The vorticity at which a superconducting ring nucleates in a non-uniform field

The linearized Ginzburg–Landau operator H = (−i∇ − A)² − 6r² acts on the continuum ring 1/3 < r < 1, with ∂ψ/∂r = 0 at r = 1/3 and ∂ψ/∂r = 0 at r = 1. The field is B = 12r², in the hole too, so A_φ = 3r³. Which angular factor e^(imφ) has the lowest level E, and what is E?

Bounds are rounded outwards (lower ones down, upper ones up). Gaps come from the printed numbers.

The enclosed flux is Φ = 3r⁴ quanta, and sector m has the potential (m − Φ)²/r² − 6r². Since 1/27 ≤ Φ ≤ 3, any m < 0 or m > 3 has a higher potential everywhere than the nearer of those two, and can't be lowest. Put r = 1/3 + (2/3)x and call the radial function f(x). For f > 0 obeying the boundary conditions, a sector's lowest level lies within the range of Hf/f (Barta). When its numerator and denominator are expanded in x^j(1 − x)^(n − j), with n the larger degree, Hf/f is a weighted mean of the ratios of their coefficients. Numerical solutions suggest separating the sectors at −1.3.

m = 1: Hf = [−(729 + 2916x + 2916x²)f″ − (1458 + 2916x)f′ + (2488 − 3392x − 9920x² − 12032x³ − 2432x⁴ + 7168x⁵ + 7168x⁶ + 4096x⁷ + 1024x⁸)f]/(324 + 1296x + 1296x²), with f′(1) = 0 and f′(0) = 0.
  f = 3 + 6x² − 9x³ + 6x⁴ − 3x⁵ + x⁶, f′ = 12x − 27x² + 24x³ − 15x⁴ + 6x⁵,
  Hf/f = (−642 − 11649x + 29763x² − 21924x³ − 63168x⁴ + 66624x⁵ − 18316x⁶ + 15680x⁷ − 3424x⁸ − 832x⁹ − 5824x¹⁰ + 512x¹¹ + 512x¹² + 512x¹³ + 512x¹⁴)/(486 + 1944x + 2916x² + 2430x³ − 972x⁴ − 2430x⁵ + 2106x⁶ − 1296x⁷ + 648x⁸).
The ratios are −642/486 ≈ −1.32, −20637/8748 ≈ −2.36, −180096/72414 ≈ −2.49, −807078/365958 ≈ −2.21, −2314230/1260684 ≈ −1.84, −4837335/3125952 ≈ −1.55, −8066224/5742252 ≈ −1.40, −11168196/7926660 ≈ −1.41, −12620862/8254710 ≈ −1.53, −11075643/6450516 ≈ −1.72, −7139232/3723246 ≈ −1.92, −3195126/1540134 ≈ −2.07, −928746/432216 ≈ −2.15, −158193/73872 ≈ −2.14, −11664/5832 ≈ −2.00, all below −1.3.

m = 0: Hf = [−(729 + 1458x)f″ − 1458f′ − (212 + 1240x + 2256x² + 608x³ − 2240x⁴ − 2688x⁵ − 1792x⁶ − 512x⁷)f]/(324 + 648x).
  f = 12 − x³ − 3x⁴ + 3x⁵, f′ = −3x² − 12x³ + 15x⁴,
  Hf/f = (−1272 − 5253x + 6147x² + 9580x³ − 40297x⁴ + 18798x⁵ + 12580x⁶ − 520x⁷ − 5616x⁸ − 1568x⁹ + 1088x¹⁰ + 1920x¹¹ + 768x¹²)/(1944 + 3888x − 162x³ − 810x⁴ − 486x⁵ + 972x⁶).
The ratios are −1272/1944 ≈ −0.65, −20517/27216 ≈ −0.75, −135588/171072 ≈ −0.79, −497705/641358 ≈ −0.78, −1173847/1601532 ≈ −0.73, −1961972/2809890 ≈ −0.70, −2490774/3553794 ≈ −0.70, −2465100/3265758 ≈ −0.75, −1847556/2165778 ≈ −0.85, −980559/1012662 ≈ −0.97, −338742/318006 ≈ −1.07, −66339/60588 ≈ −1.09, −3645/5346 ≈ −0.68, all above −1.3.

m = 2: Hf = [−(729 + 2916x + 2916x²)f″ − (1458 + 2916x)f′ + (11020 − 5120x − 15104x² − 18944x³ − 5888x⁴ + 7168x⁵ + 7168x⁶ + 4096x⁷ + 1024x⁸)f]/(324 + 1296x + 1296x²).
  f = 2 + 14x² − 22x³ + 22x⁴ − 16x⁵ + 5x⁶, f′ = 28x − 66x² + 88x³ − 80x⁴ + 30x⁵,
  Hf/f = (814 − 18242x + 124730x² − 219744x³ + 22913x⁴ + 238854x⁵ − 185738x⁶ + 18688x⁷ + 21376x⁸ + 28416x⁹ − 31104x¹⁰ − 5632x¹¹ − 3584x¹² + 2048x¹³ + 2560x¹⁴)/(324 + 1296x + 3564x² + 5508x³ − 1620x⁴ − 2592x⁵ + 4698x⁶ − 7128x⁷ + 3240x⁸).
The ratios are 814/324 ≈ 2.51, −6846/5832 ≈ −1.17, −38342/49896 ≈ −0.77, 150436/267300 ≈ 0.56, 1435511/989172 ≈ 1.45, 4409262/2643516 ≈ 1.67, 7445611/5222394 ≈ 1.43, 7642104/7718976 ≈ 0.99, 4696956/8561700 ≈ 0.55, 1434078/7081992 ≈ 0.20, −11016/4293972 ≈ −0.003, −90396/1847772 ≈ −0.05, 16767/532980 ≈ 0.03, 1458/92340 ≈ 0.02, −3645/7290 ≈ −0.50, all above −1.3.

m = 3: Hf = [−(729 + 2916x + 2916x²)f″ − (1458 + 2916x)f′ + (25384 − 6848x − 20288x² − 25856x³ − 9344x⁴ + 7168x⁵ + 7168x⁶ + 4096x⁷ + 1024x⁸)f]/(324 + 1296x + 1296x²).
  f = 1 + 3x² − 2x³, f′ = 6x − 6x²,
  Hf/f = (10505 − 12172x + 32306x² − 22340x³ − 28256x⁴ − 14912x⁵ + 15424x⁶ + 22144x⁷ + 4096x⁸ − 1024x⁹ − 2560x¹⁰ − 1024x¹¹)/(162 + 648x + 1134x² + 1620x³ + 648x⁴ − 1296x⁵).
The ratios are 10505/162 ≈ 64.85, 103383/2430 ≈ 42.54, 488361/16524 ≈ 29.55, 1453999/67716 ≈ 21.47, 2962050/185652 ≈ 15.95, 4172670/354780 ≈ 11.76, 3938058/477576 ≈ 8.25, 2303910/449064 ≈ 5.13, 695061/287226 ≈ 2.42, 48843/118422 ≈ 0.41, −8019/28188 ≈ −0.28, 2187/2916 ≈ 0.75, all above −1.3.

So the ground state has m = 1. Polynomials fitted to flatten Hf/f about the numerical energies, checked exactly, for it and for m = 0, which lies about 1.06 higher:
degree | E ≥ | E ≤ | m = 0 level ≥ | ≤ | E's gap/splitting | seconds
3 | −3.6 | 2.2 | −1.9 | 1.6 | 5.5 | 0.01
4 | −2.5 | −1.2 | −1.27 | −0.32 | 1.2 | 0.02
6 | −2.04 | −1.73 | −0.840 | −0.817 | 0.29 | 0.02
8 | −1.910 | −1.873 | −0.8309 | −0.8276 | 0.035 | 0.03
11 | −1.8930 | −1.8916 | −0.829278 | −0.829253 | 0.0013 | 0.05
15 | −1.892294 | −1.892282 | −0.829265883 | −0.829265790 | 1.1e-5 | 0.07
20 | −1.892288167 | −1.892288139 | −0.82926583706 | −0.82926583692 | 2.6e-8 | 0.1

The candidate sectors' lowest levels are about −0.829 (m = 0), −1.892 (m = 1), 0.169 (m = 2) and 4.202 (m = 3). The commutator bound H ≥ B − 6r² would claim 2/3, which is false here: it omits a boundary term.

The lowest sector as B is scaled:
factor | m | lower | upper
0.3 | 0 | −3.1753 | −3.1752
0.55 | 0 | −2.5971 | −2.5970
0.85 | 1 | −2.1612 | −2.1611
1 | 1 | −1.8923 | −1.8922
1.1 | 1 | −1.6494 | −1.6493